The hyperfine ground state of an organic radical with 21 nuclei

A spin 1/2, S₁, has H = Σ A S₁·I (model values, MHz) with 3 × ¹³C (I = 1/2, A = 40), 1 × ¹H (I = 1/2, A = 20), 4 × ¹H (I = 1/2, A = 12), 4 × ¹H (I = 1/2, A = −1), 1 × ¹H (I = 1/2, A = −5), 4 × ²H (I = 1, A = −24), 2 × ¹³C (I = 1/2, A = −30) and 2 × ¹H (I = 1/2, A = −50). Bound the lowest energy E₀.

Bounds are rounded outwards (lower ones down, upper ones up), term by term in the sums for δ. Errors come from the printed bounds.

E₀ is at least the sum of the minima of H's parts, and for spins a ≤ b a dot product lies between −a(b+1) and ab. Nucleus by nucleus, E₀ ≥ −3×40×(1/2)×(1/2 + 1) − 20×(1/2)×(1/2 + 1) − 4×12×(1/2)×(1/2 + 1) − 4×1×(1/2)×(1/2) − 5×(1/2)×(1/2) − 4×24×(1/2)×1 − 2×30×(1/2)×(1/2) − 2×50×(1/2)×(1/2) = −231.25.

Call the groups' total spins S₂ to S₉. A star of bonds has no sign problem, so by Perron–Frobenius the ground state has each at its largest size, K = 3×1/2 = 3/2 for S₂, 1/2 for S₃, 4×1/2 = 2 for S₄, 4×1/2 = 2 for S₅, 1/2 for S₆, 4×1 = 4 for S₇, 2×1/2 = 1 for S₈ and 2×1/2 = 1 for S₉. Lieb–Mattis gives its total spin, S = |3/2 + 1/2 + 2 − 2 − 1/2 − 4 − 1 − 1 − 1/2| = 5. The collinear state gives E₀ ≤ −(1/2)×(40×3/2 + 20×1/2 + 12×2 + 1×2 + 5×1/2 + 24×4 + 30×1 + 50×1) = −137.25, and group by group E₀ ≥ −40×(1/2)×(3/2 + 1) − 20×(1/2)×(1/2 + 1) − 12×(1/2)×(2 + 1) − 1×(1/2)×2 − 5×(1/2)×(1/2) − 24×(1/2)×4 − 30×(1/2)×1 − 50×(1/2)×1 = −173.25.

Slice the couplings into nested layers, each with one coupling to a sum of spins S(…):
  20 S₁·S₂ ≥ −20×(1/2)×(3/2 + 1) = −25
  8 S₁·S(2,3) ≥ −8×(1/2)×(2 + 1) = −12
  12 S₁·S(2,3,4) ≥ −12×(1/2)×(4 + 1) = −30
  −S₁·S₅ ≥ −1×(1/2)×2 = −1
  −5 S₁·S₆ ≥ −5×(1/2)×(1/2) = −1.25
  −24 S₁·S₇ ≥ −24×(1/2)×4 = −48
  −30 S₁·S₈ ≥ −30×(1/2)×1 = −15
  −50 S₁·S₉ ≥ −50×(1/2)×1 = −25
So E₀ ≥ −157.25.

The negative couplings give at least −90.25, and the positive ones can be treated better. For spin 1/2 and A > 0 the ground state has every group up and the central spin down, mixed with single flip-flops. Its energy is −ΣAK/2 − δ, where the secular equation reads δ = Σ A²K/(2ΣAK + 2δ − A). Here 2ΣAK = 188 and A²K = 40²×3/2 = 2400, 20²×1/2 = 200, 12²×2 = 288. The right side falls with δ, so upper and lower bounds alternate, starting from half the largest A:
  δ ≤ 20 gives δ ≥ 2400/188 + 200/208 + 288/216 ≥ 12.76 + 0.96 + 1.33 = 15.05
  δ ≥ 15.05 gives δ ≤ 2400/178.1 + 200/198.1 + 288/206.1 ≤ 13.48 + 1.01 + 1.4 = 15.89
  δ ≤ 15.89 gives δ ≥ 2400/179.78 + 200/199.78 + 288/207.78 ≥ 13.349 + 1.001 + 1.386 = 15.736
  δ ≥ 15.736 gives δ ≤ 2400/179.472 + 200/199.472 + 288/207.472 ≤ 13.373 + 1.003 + 1.389 = 15.765
So E₀ ≥ −90.25 − (188/4 + 15.765) = −153.015.

From above, couple spins of sizes a and b to c (a ⊗ b → c), step by step. In a coupled state Sᵢ acts as gᵢS(X) (projection theorem), with g = 1 at first. Joining X to Y adds the energy G times the product S(X)·S(Y), where G = Σ A gᵢgⱼ over the bonds between them:
  Align S(1,7,8,9) to 13/2: g = 1/13 for spin 1/2, 2/13 for spin 1 and 8/13 for spin 4, inner bonds −24×2 − 30×0.5 − 50×0.5 = −88.
  Align S(2,3,4) to 4: g = 1/8 for spin 1/2, 3/8 for spin 3/2 and 1/2 for spin 2.
  Align S(5,6) to 5/2: g = 1/5 for spin 1/2 and 4/5 for spin 2.
  S(1,7,8,9) with S(2,3,4), 13/2 ⊗ 4 → 5/2: product (8.75 − 48.75 − 20)/2 = −30, G = 40×(1/13)×(3/8) + 20×(1/13)×(1/8) + 12×(1/13)×(1/2) = 47/26, energy −705/13; g scales by (48.75 − 30)/8.75 = 15/7 and −8/7.
  S(1,2,3,4,7,8,9) with S(5,6), 5/2 ⊗ 5/2 → 5: product (30 − 8.75 − 8.75)/2 = 6.25, G = −1×(15/91)×(4/5) − 5×(15/91)×(1/5) = −27/91, energy −675/364.
So E₀ ≤ −88 − 705/13 − 675/364 < −144.08, with S = 5.

Diagonalizing 3088 states certifies −147.069 ≤ E₀ ≤ −147.068 MHz. Measured from the upper end, and relative to the 9.818 that it gains below the collinear state, the errors are 857% for nuclei, 267% for groups, 104% for layers, 61% for δ and 30% for the coupled state. At total Sᶻ = 5, ⟨Sᶻ⟩ ≈ 0.387 for S₁, −1.131 for S₂, −0.384 for S₃, −1.550 for S₄, 1.995 for S₅, 0.483 for S₆, 3.501 for S₇, 0.862 for S₈ and 0.837 for S₉.